Finite-size gap criteria for a 5-state chain with a matrix-product ground state

On an infinite chain with the states |0⟩, |1⟩, |2⟩, |3⟩, |4⟩, Ω has amplitudes ⋯A(s₁)A(s₂)⋯, where
A(0) = [[0,2,0], [0,0,−1], [1,0,0]]
A(1) = [[1,0,0], [0,1,0], [0,0,−2]]
A(2) = [[1,0,0], [0,−1,0], [0,0,−1]]
A(3) = [[0,0,1], [2,0,0], [0,1,0]]
A(4) = [[0,0,1], [−1,0,0], [0,1,0]]
In H = Σhᵢ, each h projects 2 adjacent sites on the kernel of their density matrix in Ω. Bound the bulk gap Δ.

All bounds are rounded outwards (lower ones down, upper ones up). The percentage width comes from the printed bounds.

The entries of A(s₁)A(s₂) give the 2-site states that occur in Ω:
(1,1): 4|03⟩ − 2|04⟩ + |11⟩ + |12⟩ + |21⟩ + |22⟩ + |30⟩ + |40⟩
(1,2): 2|01⟩ − 2|02⟩ + 2|10⟩ + 2|20⟩ + |33⟩ + |34⟩ + |43⟩ + |44⟩
(1,3): −2|00⟩ + |13⟩ + |14⟩ + |23⟩ + |24⟩ − 2|31⟩ − |32⟩ − 2|41⟩ − |42⟩
(2,1): −|00⟩ + 2|13⟩ − |14⟩ − 2|23⟩ + |24⟩ + 2|31⟩ + 2|32⟩ − |41⟩ − |42⟩
(2,2): −|03⟩ − |04⟩ + |11⟩ − |12⟩ − |21⟩ + |22⟩ + 4|30⟩ − 2|40⟩
(2,3): 2|01⟩ + |02⟩ − |10⟩ + |20⟩ + 2|33⟩ + 2|34⟩ − |43⟩ − |44⟩
(3,1): |01⟩ + |02⟩ − 2|10⟩ − |20⟩ + 2|33⟩ − |34⟩ + 2|43⟩ − |44⟩
(3,2): 2|00⟩ − 2|13⟩ − 2|14⟩ − |23⟩ − |24⟩ + |31⟩ − |32⟩ + |41⟩ − |42⟩
(3,3): |03⟩ + |04⟩ + 4|11⟩ + 2|12⟩ + 2|21⟩ + |22⟩ − |30⟩ − |40⟩
They span 9 of 25 dimensions. Products of length 2 span all 3×3 matrices and 3 sites have exactly 9 zero-energy states. So on any longer stretch those differ only by their end indices, and Ω is the infinite chain's only one. The range of h is the orthogonal complement, spanned by these vectors:
|13⟩ − |14⟩ + |23⟩ − |24⟩; |23⟩ − |24⟩ + |31⟩ − |41⟩; |23⟩ − |24⟩ + |32⟩ − |42⟩; |00⟩ + |13⟩ + |14⟩ − |23⟩ − |32⟩; |00⟩ + |14⟩ + |23⟩ + |24⟩ + |31⟩ − |42⟩; 2|00⟩ + |24⟩ − |31⟩ + |32⟩ − |41⟩
|01⟩ − |10⟩ − |33⟩ + |44⟩; |33⟩ − |34⟩ − |43⟩ + |44⟩; |01⟩ + |02⟩ + |20⟩ − |33⟩ − |34⟩; 2|01⟩ − |02⟩ − |20⟩ − |33⟩ − |34⟩ − |43⟩ − |44⟩; 2|02⟩ + 2|10⟩ − |20⟩ + |34⟩ + |43⟩
|12⟩ − |21⟩; |04⟩ − |11⟩ + |12⟩ + |21⟩ + |30⟩; |04⟩ − |21⟩ + 2|22⟩ + |40⟩; 2|03⟩ + 2|04⟩ − |11⟩ − |12⟩ − 2|40⟩; |03⟩ + 2|04⟩ + 2|11⟩ − |12⟩ − 2|21⟩ − 2|22⟩ + |30⟩ + 2|40⟩

H² is H plus anticommutators, and only those of overlapping terms can be negative. Projectors obey {h₁,h₂} ≥ −c(h₁ + h₂), where c² is the largest eigenvalue x < 1 of h₁h₂. Its distinct blocks with such an x above 0:
On the 41 states connected to |000⟩ h₁ and h₂ have ranks 26 and 26; x = 0.753
On the 42 states connected to |001⟩ h₁ and h₂ have ranks 27 and 27; x = 0.715
On the 42 states connected to |003⟩ h₁ and h₂ have ranks 27 and 27; x = 0.714
So c ≤ 0.868: H² ≥ (1 − 2c)H has coefficient −0.736 and fails.

Finite-size criteria. Let εₘ be the least nonzero level of m consecutive terms. Here ε₃ ≥ 0.1056, so for weights wⱼ the translates of (Σwⱼhⱼ)² sum to at least ε₃(Σwⱼ)²H/3, by Cauchy–Schwarz. That sum counts the products of terms n apart with weight qₙ = Σwⱼwⱼ₊ₙ. Compared with q₁H², it lacks only products of commuting terms, which are ≥ 0, and h² = h bounds its excess.
Knabe's flat weights: w = (1, 1, 1), q = (3, 2, 1), so 2H² + H ≥ (3²/3)·0.1056H, which is empty unless ε₃ > 1/3.
Gosset and Mozgunov's j(m + 1 − j): w = (3, 4, 3), q = (34, 24, 9), so 24H² + 10H ≥ (10²/3)·0.1056H, which is empty unless ε₃ > 3/10.

The transfer map E(X) = ΣA(s)XA(s)ᵀ is [[2,4,2], [5,2,1], [1,2,5]] on X₁₁,X₂₂,X₃₃ and [[0,−2,1], [1,−1,−1], [2,2,−3]] on X₁₂,X₂₃,X₃₁ (likewise transposed). From (x − 8)(x² − x − 8)(x³ + 4x² + 5x − 2)² = 0 its top eigenvalue is λ = 8, with left eigenvector L = diag(1, 1, 1) and right R = diag(1, 1, 1). The next in modulus is 3.37, so the correlation length is 1.16.

One site has density matrix [[6,0,0,0,0], [0,6,2,0,0], [0,2,3,0,0], [0,0,0,6,0], [0,0,0,0,3]]/24. A single mode Σₓe^(ikx)(Oₓ − ⟨O⟩)Ω is orthogonal to Ω, so Δ is at most its energy f/S, where f and S are the Fourier sums over all x of ⟨O₀†HOₓ⟩ and of the connected Cₓ = ⟨O₀†Oₓ⟩. The 9 best distinct bounds from the |s⟩⟨t|, with k the best multiple of π/2 or π/3 for each O:
O | ⟨O⟩ | C₀, C₁, C₂ | f | k | S | Δ ≤
|0⟩⟨0| | 1/4 | 3/16, −1/64, 7/512 | 0.2266 − 0.01151 cos k | π | 1/4 | 0.953
|0⟩⟨4| | 0 | 1/8, −1/192, −5/768 | 0.1419 + 0.01032 cos k | 2π/3 | 0.1476 | 0.927
|1⟩⟨1| | 1/4 | 3/16, 1/32, 7/512 | 0.2317 − 0.001508 cos k | 0 | 19/64 | 0.776
|1⟩⟨2| | 1/12 | 17/144, 7/288, 13/4608 | 0.1366 + 0.01893 cos k | 0 | 35/192 | 0.854
|1⟩⟨4| | 0 | 1/8, −1/64, 5/768 | 0.1366 − 0.003397 cos k | π | 305/1788 | 0.821
|3⟩⟨1| | 0 | 1/4, 0, −1/768 | 0.2449 + 0.003463 cos k | 2π/3 | 0.2535 | 0.960
|3⟩⟨2| | 0 | 1/8, −1/48, −1/1536 | 0.1263 − 0.03324 cos k | 2π/3 | 0.1481 | 0.966
|3⟩⟨3| | 1/4 | 3/16, −1/64, 1/128 | 0.220 − 0.00683 cos k | π | 61/256 | 0.952
|3⟩⟨4| | 0 | 1/8, −1/64, 1/128 | 0.1263 − 0.02365 cos k | π | 45/256 | 0.854
Optimizing a plane wave of one tensor B that replaces the A's on 1, 2, 3 sites (36, 180, 900 parameters, 6 s) gives Δ ≤ 0.143, 0.113, 0.110 at k = π.

The lower bounds from each length follow, but no length makes a finite-size criterion positive. A semidefinite program also finds a γ for which H² − γH splits into positive m-term pieces and positive distant products, so Δ ≥ γ.
m | largest matrix | εₘ ≥ | unknowns in the program | γ | seconds
2 | 42 | 0.1321 | 51 | fails (≈ −0.47) | 0.06
3 | 209 | 0.1056 | 2301 | 0.0519 | 6

So 0.0519 ≤ Δ ≤ 0.110, a width of 53% of the upper bound.